Anticommuting sets for a cluster–Ising model on an infinite decorated chain of four sites per cell

Each site has a spin ½ with Pauli matrices X, Y, Z, and a string is a product of these. H is the sum of h over all shifts of the site numbers by multiples of 4. Enclose the ground-state energy per cell, e₀, for
  (a) h = −4Z₃X₅Z₆ − 4Z₁X₂Z₃Z₄ − 2Z₂X₃Z₄Z₅ − 3Z₂Z₃X₄ − 4Z₁Z₂ − 4Z₂Z₃ − Z₂Z₄ − 4Z₃Z₄ − 4Z₃Z₅
  (b) h = −2Z₃X₅Z₆ − Z₁X₂Z₃Z₄ − 4Z₂X₃Z₄Z₅ − 4Z₂Z₃X₄ + 2Y₁Y₂ + 2Y₂Y₃ + 3Y₂Y₄ + 3Y₃Y₄ + Y₃Y₅

Bounds are rounded outwards (lower ones down, upper ones up). Percentages come from the rounded numbers as printed.

(a) Giving each term its own lowest eigenvalue, e₀ ≥ −30. After averaging the state over shifts, a string and its shifts have the same mean. These terms anticommute:
  Z₃X₅Z₆ with Z₃Z₅, Z₅Z₆
  Z₁X₂Z₃Z₄ with Z₁Z₂, Z₂Z₃, Z₂Z₄
  Z₂X₃Z₄Z₅ with Z₂Z₃, Z₃Z₄, Z₃Z₅
  Z₂Z₃X₄ with Z₂Z₄, Z₃Z₄
A sum Σ aP of mutually anticommuting strings squares to Σ a², so it is at least −√(Σ a²). Splitting the terms into such groups,
  −4Z₁Z₂ − 4Z₁X₂Z₃Z₄ ≥ −√(16 + 16) = −4√2
  −4Z₂Z₃ − 2Z₂X₃Z₄Z₅ ≥ −√(16 + 4) = −2√5
  −3Z₂Z₃X₄ − 4Z₃Z₄ ≥ −√(9 + 16) = −5
  −4Z₃Z₅ − 4Z₃X₅Z₆ ≥ −√(16 + 16) = −4√2
  −Z₂Z₄ ≥ −1
and e₀ ≥ −6 − 8√2 − 2√5 ≥ −21.7859.

Putting a = ⟨P⟩ gives Σ⟨P⟩² ≤ 1 on any such set. These inequalities can be added with weights, even where the sets overlap. The weighted sets
  1 × {Z₂Z₃X₄, Z₂Z₄}
  3 × {Z₂Z₃X₄, Z₃Z₄}
  3 × {Z₁X₂Z₃Z₄, Z₁Z₂}
  2 × {Z₁X₂Z₃Z₄, Z₂Z₃}
  2 × {Z₂X₃Z₄Z₅, Z₂Z₃}
  1 × {Z₂X₃Z₄Z₅, Z₃Z₄}
  4 × {Z₃X₅Z₆, Z₃Z₅}
  1 × {Z₃X₅Z₆, Z₅Z₆}
add up to 5⟨Z₃X₅Z₆⟩² + 5⟨Z₁X₂Z₃Z₄⟩² + 3⟨Z₂X₃Z₄Z₅⟩² + 4⟨Z₂Z₃X₄⟩² + 4⟨Z₁Z₂⟩² + 4⟨Z₂Z₃⟩² + ⟨Z₂Z₄⟩² + 4⟨Z₃Z₄⟩² + 4⟨Z₃Z₅⟩² ≤ 17. By Cauchy–Schwarz, with each squared coupling divided by its coefficient in that sum,
  ⟨h⟩² ≤ 17·(16/5 + 16/5 + 4/3 + 9/4 + 16/4 + 16/4 + 1 + 16/4 + 16/4) = 27523/60,
so e₀ ≥ −21.4177.

For an upper bound, start from the uniform mixture with Z₁Z₂ = Z₂Z₃ = Z₃Z₄ = Z₃Z₅ = 1, repeated every four sites. With c = cos θ and s = sin θ, U = exp(iθG/2) has U†PU = cP + i·sPG if P anticommutes with G. Apply U, with all its repeats, in turn for
  G = Z₃Y₅, c₁ = 15/17, s₁ = −8/17
  G = Z₁Y₂Z₄, c₂ = 15/17, s₂ = −8/17
  G = Z₂Y₄, c₃ = 15/17, s₃ = −8/17
Only products of the fixed strings have nonzero means in the starting state, so ⟨Z₃X₅Z₆⟩ = −s₁ = 8/17, ⟨Z₁X₂Z₃Z₄⟩ = −s₂ = 8/17, ⟨Z₂X₃Z₄Z₅⟩ = 0, ⟨Z₂Z₃X₄⟩ = −s₃ = 8/17, ⟨Z₁Z₂⟩ = c₁c₂ = 225/289, ⟨Z₂Z₃⟩ = c₂ = 15/17, ⟨Z₂Z₄⟩ = c₂c₃ = 225/289, ⟨Z₃Z₄⟩ = c₃ = 15/17, ⟨Z₃Z₅⟩ = c₁ = 15/17. This gives ⟨h⟩ = −4·(8/17) − 4·(8/17) − 3·(8/17) − 4·(225/289) − 4·(15/17) − 225/289 − 4·(15/17) − 4·(15/17) = −5681/289 ≤ −19.6574.

Hence −21.4177 ≤ e₀ ≤ −19.6574, a gap of 9.0% of the trial energy's depth below the spectrum's mean (at 0). A ring of 12 sites gives −19.929 (uncertified).

(b) Term by term, e₀ ≥ −22. These terms anticommute:
  Z₃X₅Z₆ with Y₂Y₃, Y₃Y₄, Y₆Y₇, Y₆Y₈
  Z₁X₂Z₃Z₄ with Y₃Y₅
  Z₂X₃Z₄Z₅ with Y₁Y₂, Y₅Y₆
  Z₂Z₃X₄ with Y₁Y₂, Y₃Y₅
  Y₃Y₅ with Z₅X₆Z₇Z₈
Grouping the terms,
  2Y₁Y₂ − 4Z₂X₃Z₄Z₅ ≥ −√(4 + 16) = −2√5
  −4Z₂Z₃X₄ + Y₃Y₅ ≥ −√(16 + 1) = −√17
  3Y₃Y₄ − 2Z₃X₅Z₆ ≥ −√(9 + 4) = −√13
  2Y₂Y₃ − Z₁X₂Z₃Z₄ + 3Y₂Y₄ ≥ −6 (term by term)
and e₀ ≥ −6 − 2√5 − √13 − √17 ≥ −18.2008.

The weighted sets
  2 × {Z₂Z₃X₄, Y₁Y₂}
  4 × {Z₂X₃Z₄Z₅, Y₁Y₂}
  2 × {Z₂Z₃X₄, Y₃Y₅}
  1 × {Z₁X₂Z₃Z₄, Y₃Y₅}
  2 × {Z₃X₅Z₆, Y₂Y₃}
  3 × {Z₃X₅Z₆, Y₃Y₄}
  3 × {Z₃X₅Z₆, Y₆Y₈}
add up to 8⟨Z₃X₅Z₆⟩² + ⟨Z₁X₂Z₃Z₄⟩² + 4⟨Z₂X₃Z₄Z₅⟩² + 4⟨Z₂Z₃X₄⟩² + 6⟨Y₁Y₂⟩² + 2⟨Y₂Y₃⟩² + 3⟨Y₂Y₄⟩² + 3⟨Y₃Y₄⟩² + 3⟨Y₃Y₅⟩² ≤ 17. By Cauchy–Schwarz,
  ⟨h⟩² ≤ 17·(4/8 + 1 + 16/4 + 16/4 + 4/6 + 4/2 + 9/3 + 9/3 + 1/3) = 629/2,
so e₀ ≥ −√1258/2 ≥ −17.7342.

For an upper bound, start from the uniform mixture with Z₂Z₃X₄ = Z₁X₂Z₃Z₄ = Z₂X₃Z₄Z₅ = Z₃X₅Z₆ = 1, repeated every four sites. Apply U, with all its repeats, in turn for
  G = Z₃X₅X₆Y₈, c₁ = 3/5, s₁ = −4/5
  G = Y₁X₂Z₃X₄, c₂ = 40/41, s₂ = −9/41
Then ⟨Z₃X₅Z₆⟩ = c₁ = 3/5, ⟨Z₁X₂Z₃Z₄⟩ = 1, ⟨Z₂X₃Z₄Z₅⟩ = c₂² = 1600/1681, ⟨Z₂Z₃X₄⟩ = c₂ = 40/41, ⟨Y₁Y₂⟩ = s₂ = −9/41, ⟨Y₂Y₃⟩ = s₁² = 16/25, ⟨Y₂Y₄⟩ = ⟨Y₃Y₄⟩ = s₁ = −4/5, ⟨Y₃Y₅⟩ = 0. This gives ⟨h⟩ = −2·(3/5) − 1 − 4·(1600/1681) − 4·(40/41) + 2·(−9/41) + 2·(16/25) + 3·(−4/5) + 3·(−4/5) ≤ −13.8687.

Hence −17.7342 ≤ e₀ ≤ −13.8687, a gap of 28% of the trial energy's depth below the spectrum's mean (at 0). A ring of 12 sites gives −13.999.